Inner projections for two electrons on a 3-sphere

Two electrons on the surface of a 3-sphere in ℝ⁴ have H = −½(∇₁² + ∇₂²) + V, with V = 8/r along the chord r, for unit radius. For a radius of 8 bohr the energy is E/64 hartree. E is the second level of symmetry ³Dᵉ, whose states are functions of r times x₁y₁ − x₂y₂.

Bounds are rounded outwards (lower ones down, upper ones up). Gaps come from the printed numbers.

Write the state as f(r) times the free state with orbital momenta 0 and 2. On f, H = 4 + K + V, and means ⟨…⟩ have the weight r⁴(4 − r²)^(3/2) on [0, 2]. Here Krᵏ = ¼k(k + 8) rᵏ − k(k + 3) rᵏ⁻², so Kr = −4/r + (9/4)r and Kr² = −10 + 5r². Its levels are 0, 5, 12, 21, … ⟨Krᵏ⟩ = 0 and ⟨r⟩ = μ = (4096/945)/π ≈ 1.379680 give ⟨r⁻¹⟩ = (9/16)μ, ⟨r²⟩ = 2, ⟨r³⟩ = (24/11)μ, ⟨r⁴⟩ = 14/3 and ⟨r⁵⟩ = (768/143)μ.

Schwarz's inequality gives V ≥ |g⟩⟨g|/⟨g²/V⟩ for any g. Choosing g = (K − ε)f makes this weaker repulsion solvable: it lifts as many of K's levels above ε as the quadratic form G = ⟨fg⟩ + ⟨g²/V⟩ has negative directions. Try f = 1 − (1/2)r², with Kf = 5 − (5/2)r² and 1/V = r/8:
⟨f²⟩ = ⟨1 − r² + (1/4)r⁴⟩ = 1 − 2 + 7/6 = 1/6
⟨rf²⟩ = ⟨r − r³ + (1/4)r⁵⟩ = μ − (24/11)μ + (192/143)μ = (23/143)μ.
So G ≈ 0.027738(ε − 5)² − 0.16667(ε − 5), negative from 5.000 to 11.009. Hence E − 4 ≥ 11.008.

At ε = 11.719, one of two levels must be lifted:
f = 1 + 1.636r − 1.534r²
g = −6.544/r + 3.621 − 15.491284r + 10.306946r²
⟨fg⟩ ≈ −4.18815
⟨g²/V⟩ ≈ 4.18757.
G ≈ −0.00058 < 0, so E − 4 ≥ 11.719. Bazley's projection on 2, 3, 4, 8 and 16 of K's eigenfunctions gives 11.690, 11.716, 11.7266, 11.73326 and 11.733918.

Building f from the first n of 1, r, r², …, with Rayleigh–Ritz in the same, encloses E − 4. Gaps are relative to V's shift of this level, about 6.73.
n | lower | upper | gap | time
3 | 11.71 | 11.83 | 1.8% | 10 ms
4 | 11.7329 | 11.7346 | 0.025% | 20 ms
6 | 11.73397611828 | 11.73397611846 | 2.7×10⁻⁹% | 20 ms
So 15.73397611828 ≤ E ≤ 15.73397611846.